An electron in a layer with image forces and an electric field: hypervirial bounds

In effective atomic units, H = −½ d²/dz² + 0.25/z + 10z acts in the 1D continuum region 0 < z < 1, with ψ = 0 on both walls. The 1/z term is the repulsion from an image charge. The electric force is 10, towards the left wall. Use moments of the density to locate E, the lowest level, and its force on the wall at z = R = 1, meaning −∂E/∂R at fixed potential.

Bounds, including intermediate ones, are rounded outwards (lower ones down, upper ones up), and the e at which the search starts is rounded down. Gaps come from the printed numbers.

With z = x and e = 2E, u = ψ obeys −u″ + Qu = eu, where Q = (1/2)/x + 20x. Let ∫u² dx = 1 and w = u′(1)². For g(0) = 0, the commutator with g∂ + ∂g gives ⟨Dg⟩ = g(1)w, where Dg = ½g‴ + 2(e − Q)g′ − Q′g. So
  g = x: w = 2e − ½⟨1/x⟩ − 60⟨x⟩
  g = x²: w = 4e⟨x⟩ − 3/2 − 100⟨x²⟩
  g = x³: w = 6e⟨x²⟩ + 3 − (5/2)⟨x⟩ − 140⟨x³⟩
  g = x⁴: w = 8e⟨x³⟩ + 12⟨x⟩ − (7/2)⟨x²⟩ − 180⟨x⁴⟩
  g = x⁵: w = 10e⟨x⁴⟩ + 30⟨x²⟩ − (9/2)⟨x³⟩ − 220⟨x⁵⟩
  g = x⁶: w = 12e⟨x⁵⟩ + 60⟨x³⟩ − (11/2)⟨x⁴⟩ − 260⟨x⁶⟩
  g = x⁷: w = 14e⟨x⁶⟩ + 105⟨x⁴⟩ − (13/2)⟨x⁵⟩ − 300⟨x⁷⟩
If Dg > 0 inside and g(1) ≤ 0, the two sides have opposite signs, so no level has that e. Dg is linear in e, so checking two energies excludes all between. The windows below are placed knowing the levels, from local-energy bounds.

Since 0.25/z + 10z ≥ 3.15, and the lowest level without it is at least 4.934, E ≥ 8.084. The search therefore starts at e = 16.

g = −3x² + 21x⁴ − 37x⁵ + 25x⁶ − 6x⁷ has g(1) = 0 and
  x·Dg = e(−12x² + 168x⁴ − 370x⁵ + 300x⁶ − 84x⁷) + (9/2)x + 252x² − (1767/2)x³ + (3333/2)x⁴ − (9095/2)x⁵ + 8179x⁶ − 6500x⁷ + 1800x⁸.
At e = 16 that is (9/2)x + 60x² − (1767/2)x³ + (8709/2)x⁴ − (20935/2)x⁵ + 12979x⁶ − 7844x⁷ + 1800x⁸, which stays above 0.065x on 0 < x < 1, coming closest near x = 0.62.
At e = 17 that is (9/2)x + 48x² − (1767/2)x³ + (9045/2)x⁴ − (21675/2)x⁵ + 13279x⁶ − 7928x⁷ + 1800x⁸, which stays above 0.59x on 0 < x < 1, coming closest near x = 0.30.
This excludes 16 ≤ e ≤ 17.

g = −x − 52x² + 181x³ − 521x⁵ + 582x⁶ − 189x⁷ has g(1) = 0 and
  x·Dg = e(−2x − 208x² + 1086x³ − 5210x⁵ + 6984x⁶ − 2646x⁷) + 1/2 + 621x − (785/2)x² − 10430x³ + (23849/2)x⁴ − 23046x⁵ + (231697/2)x⁶ − 151320x⁷ + 56700x⁸.
At e = 30 that is 1/2 + 561x − (13265/2)x² + 22150x³ + (23849/2)x⁴ − 179346x⁵ + (650737/2)x⁶ − 230700x⁷ + 56700x⁸, which stays above 0.49 on 0 < x < 1, coming closest near x = 0.
At e = 32 that is 1/2 + 557x − (14097/2)x² + 24322x³ + (23849/2)x⁴ − 189766x⁵ + (678673/2)x⁶ − 235992x⁷ + 56700x⁸, which stays above 0.49 on 0 < x < 1, coming closest near x = 0.
This excludes 30 ≤ e ≤ 32.

Local-energy bounds show that the lowest level is the only one between e = 17 and 30, with the next Δ ≈ 30.4 higher. For each degree of g, linear programs extend chains of excluded windows inwards from those two values until the steps become small, each aimed part of the way to the known level and checked exactly. On what is left, any g with g(1) = 1 puts w between the extremes of Dg.
degree | new windows | e ≥ | e ≤ | gap/Δ | w ≥ | w ≤ | seconds
4 | 0 | 17 | 30 | 0.43 | 0 | 29 | 0.06
6 | 4 | 17.0 | 24.1 | 0.23 | 6 | 18 | 0.1
8 | 9 | 18.1 | 21.0 | 0.095 | 8.0 | 12.7 | 0.2
10 | 20 | 20.29 | 20.84 | 0.018 | 11.47 | 12.45 | 0.5
12 | 15 | 20.45 | 20.80 | 0.012 | 11.77 | 12.39 | 0.5
14 | 4 | 20.47 | 20.80 | 0.011 | 11.80 | 12.39 | 0.3
16 | 4 | 20.48 | 20.79 | 0.010 | 11.82 | 12.38 | 0.4
The best of these give 10.24 ≤ E ≤ 10.40, and the force w/(2R³) = w/2 lies between 5.91 and 6.19.

The eigenfunction has e ≈ 20.79, ⟨1/x⟩ ≈ 2.671, ⟨x⟩ ≈ 0.4644 and ⟨x²⟩ ≈ 0.2474 (uncertified), so the first relation reads w ≈ 41.58 − 1.34 − 27.86 ≈ 12.4.